Moment hierarchy for a compass-type model on the bond-decorated lonsdaleite lattice, K = (−1, −1, −1)

Spins 1/2 with Pauli matrices σ = (X, Y, Z) sit on the infinite lonsdaleite lattice with an extra site on every bond. Its 3D cell has twelve sites (A1 to A4, B1 to B4, C1, C2, D1, D2), and B4(1,0,0) is B4 shifted by (1,0,0) cells. Each cell's 16 bonds form three symmetry classes:
class 1, K₁ = −1: x-bonds A1–B1, A1–B2, A4–B3, A4–B4(1,0,0); y-bonds A2–B1, A2–B2(1,0,0), A3–B3, A3–B4 (making chains)
class 2, K₂ = −1: x-bonds A2–C2, A3–C1; y-bonds A1–C2(0,1,0), A4–C1(0,−1,0) (making three-site paths)
class 3, K₃ = −1: x-bonds A2–D2, A3–D1; y-bonds A1–D1, A4–D2(0,0,1) (making three-site paths)
H = Σ K σᵞᵢσᵞⱼ counts each bond once. Here γ is the bond's own axis. Bound the ground-state energy per site, e.

Bounds and proved ranges are rounded outwards (lower ends down, upper ends up). Gaps and percentages come from the printed numbers.

Let k₁, k₂, k₃ be the means of ⟨σᵞσᵞ⟩ over each class. Then e = −(2/3)k₁ − (1/3)k₂ − (1/3)k₃. A symmetry that permutes the bonds' axes permutes X, Y and Z with them, by a rotation that includes time reversal if the permutation is odd. Squares give a first bound. Products are symmetrized, so that anticommuting strings cancel, and a string outside H is bounded by ±1.
Call A1 site 0 and B1, B2, C2(0,1,0), D1 sites 1 to 4, with T₁ = X₀X₁+X₀X₂, T₂ = Y₀Y₃ and T₃ = Y₀Y₄. For V = −2.8 + T₁ + T₂ + T₃,
  0 ≤ V² = 7.84 − 5.6 T₁ − 5.6 T₂ − 5.6 T₃ + T₁² + 2T₁T₂ + 2T₁T₃ + T₂² + 2T₂T₃ + T₃².
On average T₁ = 2k₁, T₂ = k₂, T₃ = k₃, T₁² ≤ 4, T₁T₂ = 0, T₁T₃ = 0, T₂² = 1, T₂T₃ ≤ 1 and T₃² = 1, so −11.2 k₁ − 5.6 k₂ − 5.6 k₃ ≥ −15.84.
Multiplying by 5/84 gives e ≥ −0.9429.

Any state bounds e from above. These repeat a unit along the given cell vectors, perhaps with commuting or disjoint gates on top, so that interval arithmetic can evaluate them on the infinite lattice.
optimized unit | repeated by | e ≤
twelve unentangled spins | (1,0,0) (0,1,0) (0,0,1) | −0.6666
twelve spins with 16 commuting gates exp(−iθSᶻSᶻ), one a bond, in local axes | (1,0,0) (0,1,0) (0,0,1) | −0.7813
one 12-site cluster | (1,0,0) (0,1,0) (0,0,1) | −0.7875
one 12-site cluster joined by three 4-site gates | (1,0,0) (0,1,0) (0,0,1) | −0.7892

The matrix ⟨P†Q⟩ over any list of operators is positive semidefinite in every state. A ground state averaged over symmetries keeps its energy, so entries can be equated under translations and 8 point operations, and many vanish or coincide by spin symmetries and time reversal. Optimizing over the remaining entries, or moments, is a semidefinite program, whose dual certificate is verified in interval arithmetic. Lists are centred on A1, B1, C1 and D1, with 1 included, and reach is the sum of an operator's sites' distances from the centre, in bonds. For example, with A1, B1, C2(0,1,0), D1 as sites 0 to 3, the matrix's real part includes
P \ Q | X₀ | X₁ | iZ₀Y₂ | iZ₀Y₃
X₀ | 1 | k₁ | k₂ | k₃
X₁ | k₁ | 1 | 0 | 0
iZ₀Y₂ | k₂ | 0 | 1 | ⟨Y₂Y₃⟩
iZ₀Y₃ | k₃ | 0 | ⟨Y₂Y₃⟩ | 1

rung | operators added (how many at each centre) | moments | e ≥ | relative gap to −0.7892 | uncertified k₁, k₂, k₃ | seconds
1 | X, Y, Z to reach 1 (15+9+9+9); H's own bond strings to reach 1 (4+2+2+2) | 5 | −0.9429 | 19% | 0.71, 0.71, 0.71 | <0.1
2 | X, Y, Z to reach 8 (606+639+639+651); H's own bond strings to reach 11 (104+104+104+104) | 771 | −0.9429 | 19% | 0.71, 0.71, 0.71 | 0.7
3 | other Pauli strings on bonds to reach 15 (1856+1856+1856+1856) | 777 | −0.8729 | 11% | 0.65, 0.65, 0.65 | 0.6
4 | products of spins two steps apart to reach 6 (414+333+333+333) | 1144 | −0.8447 | 7.0% | 0.63, 0.63, 0.63 | 1
5 | three-spin products to reach 8 (918+513+513+513) | 1357 | −0.8221 | 4.2% | 0.62, 0.62, 0.62 | 2
6 | H's own bond strings to reach 15 (232+232+232+232); products of spins two steps apart to reach 12 (2250+2151+2151+2169); three-spin products to reach 14 (3186+1971+1971+1971) | 4173 | −0.8207 | 4.0% | 0.62, 0.62, 0.62 | 65
Three-spin products live on connected triples.

Starting from rung 5's −0.8221, each group of operators is either dropped or extended by one shell, and the extensions' gains were used to choose rung 6:
operators | e ≥ if dropped | next reach (how many) | moments | e ≥ if extended
X, Y, Z | −0.8229 | not run | – | –
H's own bond strings | −0.8263 | 13 (168+146+146+146) | 1936 | −0.8219
other Pauli strings on bonds | −0.8229 | not run | – | –
products of spins two steps apart | −0.8264 | 8 (738+657+657+657) | 1521 | −0.8219
three-spin products | −0.8447 | 9 (1242+999+999+999) | 1501 | −0.8219
Dropping three-spin products costs most, 0.0226 or 69% of that rung's gap. Adding other Pauli strings on bonds gained 0.07 at first, but only 0.0008 of that is lost by dropping them now.

Rung 6 raises the −0.9429 worked out above to −0.8207, with a separate certificate that isn't printed. So −0.8207 ≤ e ≤ −0.7892, which is 0.1226 to 0.1541 below the unentangled state's −0.6666. Diagonalizing 12 sites with periods (1,0,0) (0,1,0) (0,0,1) gives an uncertified −0.8076. Minimizing and maximizing a mean under rung 5 and e ≤ −0.7892 bounds it too.
symmetry-averaged mean | rung 6, uncertified | best trial state | proved range
k₁ | 0.616 | 0.591 | 0.496 to 0.688
k₂ | 0.615 | 0.593 | 0.460 to 0.695
k₃ | 0.615 | 0.592 | 0.460 to 0.695

At other values of K₂, rung 5 and a state with commuting gates, its repeating unit and angles chosen afresh for each row, give these bounds, beside the rung's uncertified means:
K₂ | e ≥ | e ≤ | relative gap | k₁ | k₂ | k₃
−1.75 | −0.9804 | −0.9347 | 4.9% | 0.59 | 0.65 | 0.63
−1.5 | −0.9268 | −0.8823 | 5.0% | 0.60 | 0.64 | 0.63
−1.25 | −0.8740 | −0.8311 | 5.2% | 0.61 | 0.63 | 0.62
−0.75 | −0.7714 | −0.7336 | 5.2% | 0.63 | 0.60 | 0.61
−0.5 | −0.7221 | −0.6886 | 4.9% | 0.64 | 0.58 | 0.60
0 | −0.6391 | −0.6126 | 4.3% | 0.67 | 0.00 | 0.57